Testing a trial state with one node for a quadratic-plus-quartic potential on the line

(a) A particle on the line has H = −d²/dx² + V with V = 4x⁴ − 4x² (ħ²/2m = 1). E₀ < E₁ < … are its levels among even states. By symmetry all formulas are written for x > 0. The state ψ = (x² − 1/4)φ with φ = e^(−x²) has as many nodes as the eigenfunction of E₁, and mean energy C. Prove or refute the claim E₁ ≤ C.
(b) A particle on the line has H = −d²/dx² + V with V = 4x⁴ − 4x² (ħ²/2m = 1). E₀ < E₁ < … are its levels among odd states. Writing ψ = xf(|x|) makes f a radial function in 3 dimensions, with ∇²f = f″ + 2f′/x and weight x². Below, x stands for |x|. The state f = (x² − 1/2)φ with φ = e^(−x²) has as many nodes as the eigenfunction of E₁, and mean energy C. Prove or refute the claim E₁ ≤ C.

Bounds are rounded outwards (lower ones down, upper ones up), and C is rounded towards E₁. Gaps and percentages come from the rounded numbers as printed.

(a) The variational principle covers the trial state only if it is orthogonal to the exact lowest state. Here ψ′/φ = 5x/2 − 2x³. Averaging over the normalized φ², ⟨xⁿ⁺²⟩/⟨xⁿ⟩ = (n + 1)/4, so ⟨x²⟩ = 1/4, ⟨x⁴⟩ = 3/16, ⟨x⁶⟩ = 15/64 and ⟨x⁸⟩ = 105/256. Then
  norm = ⟨x⁴ − x²/2 + 1/16⟩ = 3/16 − 1/8 + 1/16 = 1/8
  kinetic = ⟨4x⁶ − 10x⁴ + 25x²/4⟩ = 15/16 − 15/8 + 25/16 = 5/8
  potential = ⟨4x⁸ − 6x⁶ + 9x⁴/4 − x²/4⟩ = 105/64 − 45/32 + 27/64 − 1/16 = 19/32
so C = (5/8 + 19/32)/(1/8) = 39/4 = 9.75.

The harmonic potential V₀ = 4x² has levels eₙ = 2(4n + 1). Since
  V − V₀ + 4 = 4x⁴ − 8x² + 4 = 4(x² − 1)² ≥ 0
min–max gives E₁ ≥ 10 − 4 = 6.

A second Ritz value is always an upper bound. Take φ = e^(−5x²/4) and the orthogonal χ = (x² − 1/5)φ. Matrix elements are taken as (g, Hh) = ∫(g′h′ + Vgh). Averaging over the normalized φ², ⟨xⁿ⁺²⟩/⟨xⁿ⟩ = (n + 1)/5, so ⟨x²⟩ = 1/5, ⟨x⁴⟩ = 3/25, ⟨x⁶⟩ = 3/25 and ⟨x⁸⟩ = 21/125. Then
  (φ, Hφ) = ⟨4x⁴ + 9x²/4⟩ = 12/25 + 9/20 = 93/100
  (φ, Hχ) = ⟨4x⁶ + 29x⁴/20 − 109x²/20⟩ = 12/25 + 87/500 − 109/100 = −109/250
  (χ, Hχ) = ⟨4x⁸ + 13x⁶/20 − 537x⁴/50 + 609x²/100⟩ = 84/125 + 39/500 − 1611/1250 + 609/500 = 849/1250
  ‖χ‖² = ⟨x⁴ − 2x²/5 + 1/25⟩ = 3/25 − 2/25 + 1/25 = 2/25
The Ritz values solve (E − 93/100)(E − 849/100) = 11881/5000, so E₀ ≤ 471/100 − √((189/50)² + 11881/5000) < 0.63 and E₁ ≤ 471/100 + √((189/50)² + 11881/5000) < 8.80. That is less than C, so the claim is true here.

So 6.00 ≤ E₁ ≤ 8.80, a gap of 35% of the spacing E₁ − E₀ (7.92). Numerically (uncertified) E₁ ≈ 8.512. On the same scale the lower bound misses it by 32%, and the upper by 3.6%.

(b) Here f′/φ = 3x − 2x³. Averaging over the normalized φ², ⟨xⁿ⁺²⟩/⟨xⁿ⟩ = (n + 3)/4, so ⟨x²⟩ = 3/4, ⟨x⁴⟩ = 15/16, ⟨x⁶⟩ = 105/64 and ⟨x⁸⟩ = 945/256. Then
  norm = ⟨x⁴ − x² + 1/4⟩ = 15/16 − 3/4 + 1/4 = 7/16
  kinetic = ⟨4x⁶ − 12x⁴ + 9x²⟩ = 105/16 − 45/4 + 27/4 = 33/16
  potential = ⟨4x⁸ − 8x⁶ + 5x⁴ − x²⟩ = 945/64 − 105/8 + 75/16 − 3/4 = 357/64
so C = (33/16 + 357/64)/(7/16) = 489/28 > 17.4.

The harmonic potential V₀ = 25x²/4 has levels eₙ = (5/2)(4n + 3). Since
  V − V₀ + 53/8 = 4x⁴ − 41x²/4 + 53/8 = 4(x² − 41/32)² + 15/256 ≥ 0
min–max gives E₁ ≥ 35/2 − 53/8 = 87/8.

Take φ = e^(−3x²/2) and the orthogonal χ = (x² − 1/2)φ. Averaging over the normalized φ², ⟨xⁿ⁺²⟩/⟨xⁿ⟩ = (n + 3)/6, so ⟨x²⟩ = 1/2, ⟨x⁴⟩ = 5/12, ⟨x⁶⟩ = 35/72 and ⟨x⁸⟩ = 35/48. Then
  (φ, Hφ) = ⟨4x⁴ + 5x²⟩ = 5/3 + 5/2 = 25/6
  (φ, Hχ) = ⟨4x⁶ + 3x⁴ − 17x²/2⟩ = 35/18 + 5/4 − 17/4 = −19/18
  (χ, Hχ) = ⟨4x⁸ + x⁶ − 16x⁴ + 45x²/4⟩ = 35/12 + 35/72 − 20/3 + 45/8 = 85/36
  ‖χ‖² = ⟨x⁴ − x² + 1/4⟩ = 5/12 − 1/2 + 1/4 = 1/6
The Ritz values solve (E − 25/6)(E − 85/6) = 361/54, so E₀ ≤ 55/6 − √(5² + 361/54) = 55/6 − √10266/18 < 3.6 and E₁ ≤ 55/6 + √(5² + 361/54) = 55/6 + √10266/18 < 14.8. That is less than C, so the claim is true here.

So 10.8 ≤ E₁ ≤ 14.8, a gap of 37% of the spacing E₁ − E₀ (10.9). Numerically (uncertified) E₁ ≈ 14.36. On the same scale the lower bound misses it by 33%, and the upper by 4.0%.